Ground-state bootstrap of a chain of quartic oscillators

On the whole of ℝ³, with ħ = 1, H = ½(p_x² + p_y² + p_z²) + V and
  V = (x⁴ + y⁴ + z⁴) − 3xy + 2yz.
Bound the ground energy E₀ on both sides.

Bounds, including derived ones, are rounded outwards (lower ones down, upper ones up). Widths and growth factors come from the printed numbers, and keep two significant digits.

Expanded, V = x⁴ + y⁴ + z⁴ − 3xy + 2yz. The ground state is invariant under (x, y, z) → (−x, −y, −z). The partial derivatives of V are
  V_x = 4x³ − 3y
  V_y = 4y³ − 3x + 2z
  V_z = 4z³ + 2y
Stationarity, ⟨[H, O]⟩ = 0, gives
  O = xp_x: ⟨p_x²⟩ = 4⟨x⁴⟩ − 3⟨xy⟩
  O = yp_y: ⟨p_y²⟩ = 4⟨y⁴⟩ − 3⟨xy⟩ + 2⟨yz⟩
  O = zp_z: ⟨p_z²⟩ = 4⟨z⁴⟩ + 2⟨yz⟩
  O = xp_y − yp_x: −4⟨x³y⟩ + 4⟨xy³⟩ − 3⟨x²⟩ + 2⟨xz⟩ + 3⟨y²⟩ = 0
  O = xp_z − zp_x: −4⟨x³z⟩ + 4⟨xz³⟩ + 2⟨xy⟩ + 3⟨yz⟩ = 0
So E₀ = ⟨ε⟩, with ε = 3x⁴ + 3y⁴ + 3z⁴ − 6xy + 4yz.

Every state has ⟨O†O⟩ ≥ 0, and the ground state also has ⟨O†[H, O]⟩ ≥ 0, as O cannot lower its energy. For O = ∂_x + W, with a polynomial W, these are ⟨P⟩ ≥ 0 and ⟨N⟩ ≥ 0, where
  P = xV_x + W² − W_x, N = ½V_xx − 2WV_x + 0.5|∇W|², and likewise in the other variables.

From below:
  O = ∂_x + 1.6x − y + 0.2z: P₁ = 4x⁴ + 2.56x² − 6.2xy + 0.64xz + y² − 0.4yz + 0.04z² − 1.6
  O = ∂_y − x + 1.6y + 0.7z: P₂ = 4y⁴ + x² − 6.2xy − 1.4xz + 2.56y² + 4.24yz + 0.49z² − 1.6
  O = ∂_z + 0.2x + 0.7y + 1.5z: P₃ = 4z⁴ + 0.04x² + 0.28xy + 0.6xz + 0.49y² + 4.1yz + 2.25z² − 1.5
  ε − 0.5P₁ − 0.5P₂ − 0.5P₃ = x⁴ + y⁴ + z⁴ − 1.8x² + 0.06xy + 0.08xz − 2.025y² + 0.03yz − 1.39z² + 2.35
This equals −0.1 + vᵀGv, where the positive pivots of G's Gaussian elimination show that it is a sum of squares:
  v = (z², yz, y², xz, xy, x², 1), G = [1, 0, −0.02, 0, −0.02, −0.02, −0.695; 0, 0.04, 0, 0.02, 0.019, −0.008, 0.015; −0.02, 0, 1, −0.019, 0, −0.01, −1.0125; 0, 0.02, −0.019, 0.04, 0.008, 0, 0.04; −0.02, 0.019, 0, 0.008, 0.02, 0, 0.03; −0.02, −0.008, −0.01, 0, 0, 1, −0.9; −0.695, 0.015, −1.0125, 0.04, 0.03, −0.9, 2.45], pivots ≈ 1.0, 0.040, 1.0, 0.030, 0.010, 1.0, 0.032
Hence E₀ ≥ −0.1.

From above:
  O = ∂_x + 2.69x − 0.359y + 0.011z: N₄ = −21.52x⁴ + 2.872x³y − 0.088x³z + 6x² + 16.14xy − 2.154y² + 0.066yz + 3.682551
  O = ∂_y − 0.359x + 2.42y + 0.238z: N₅ = 2.872xy³ − 19.36y⁴ − 1.904y³z − 2.154x² + 14.52xy + 2.864xz + 6y² − 9.68yz − 0.952z² + 3.0209625
  O = ∂_z + 0.011x + 0.238y + 2.68z: N₆ = −0.088xz³ − 1.904yz³ − 21.44z⁴ − 0.044xy − 0.952y² − 10.72yz + 6z² + 3.6195825
  −ε − 0.18N₄ − 0.19N₅ − 0.19N₆ = 0.8736x⁴ − 0.51696x³y + 0.01584x³z − 0.54568xy³ + 0.01672xz³ + 0.6784y⁴ + 0.36176y³z + 0.36176yz³ + 1.0736z⁴ − 0.67074x² + 0.34436xy − 0.54416xz − 0.5714y² − 0.13588yz − 0.95912z² − 1.92456273
This equals −2.75 + vᵀGv:
  v = (z², yz, y², xz, xy, x², 1), G = [1.0736, 0.18088, −0.1, 0.00836, 0.12, −0.15, −0.47956; 0.18088, 0.2, 0.18088, −0.12, −0.14, −0.07, −0.06794; −0.1, 0.18088, 0.6784, 0.14, −0.27284, −0.16, −0.2857; 0.00836, −0.12, 0.14, 0.3, 0.07, 0.00792, −0.27208; 0.12, −0.14, −0.27284, 0.07, 0.32, −0.25848, 0.17218; −0.15, −0.07, −0.16, 0.00792, −0.25848, 0.8736, −0.33537; −0.47956, −0.06794, −0.2857, −0.27208, 0.17218, −0.33537, 0.82543727], pivots ≈ 1.1, 0.17, 0.44, 0.031, 0.14, 0.036, 0.030
Hence E₀ ≤ 2.75.

Give weight 1 to x, y and z and weight 2 to each momentum. Both conditions, for all O up to a total weight, and stationarity, for products of two such O, form a semidefinite program in the moments. Its least and greatest ⟨H⟩ bound E₀, and its duals are checked exactly. The width between the bounds is relative to the zero-point energy, E₀ − min V ≈ 3.80.

constraints | free moments | lower | upper | width | seconds
⟨V⟩ with position moments only | 21 | −2.2394 | none | — | 0.03
weight 2, without ⟨O†[H, O]⟩ ≥ 0 | 18 | 0.02 | none | — | 0.04
weight 2 (13 operators) | 18 | 0.02 | 2.47 | 0.64 | 0.05
weight 3 (32 operators) | 52 | 1.519 | 1.84 | 0.084 | 0.3
weight 4 (71 operators) | 109 | 1.55791 | 1.628 | 0.018 | 4
weight 5 (140 operators) | 225 | 1.5588243 | 1.55920 | 9.9×10⁻⁵ | 56

Trial states give E₀ ≤ 1.89 (Hartree product) and E₀ ≤ 1.5588330 (24 oscillator states a variable). The bootstrap's upper bound passes the first at weight 3.

With constraints left out at weight 4, each bound's distance from the opposite end of the best interval, [1.5588243, 1.5588330], grows by the factor in brackets:

restriction | lower | upper
momenta appear in no product | 1.498 (×66) | 2.32 (×11)
no O above weight 2 mixes three variables | 1.5577 (×1.2) | 1.631 (×1.0)
⟨O†O⟩ only without momenta | 1.15 (×440) | 1.78 (×3.2)
⟨O†O⟩ only to weight 3 | 1.539 (×21) | 1.70 (×2.0)
no O of weight 4 acts on y | 1.539 (×21) | 1.74 (×2.6)

The same constraints bound other means. The further columns are uncertified.

mean of | certified at weight 4 | a loose optimum at weight 2, without ⟨O†[H, O]⟩ ≥ 0 | Hartree product state
x² | [0.436, 0.478] | 0.8699 | 0.49
y² | [0.494, 0.555] | 1.03 | 0.57
z² | [0.364, 0.388] | 0.70 | 0.39
xy | [0.276, 0.333] | 0.75 | 0.31
yz | [−0.246, −0.201] | −0.61 | −0.22
xz | [−0.180, −0.140] | −0.49 | −0.19
x⁴ | [0.450, 0.515] | 0.7568 | 0.52
p_x² | [0.971, 1.059] | 0.78 | 1.15

The loose optimum has ⟨x⁴⟩/⟨x²⟩² = 1.00, as if |x| took a single value, while the true ratio is in [1.96, 2.71]. The covariance of x and y is in [0.276, 0.333], so they are correlated. The harmonic approximation min V + ½Σω, with min V ≈ −2.239 and ω ≈ 2.56, 2.98, 3.88, gives 2.471, which is provably too high.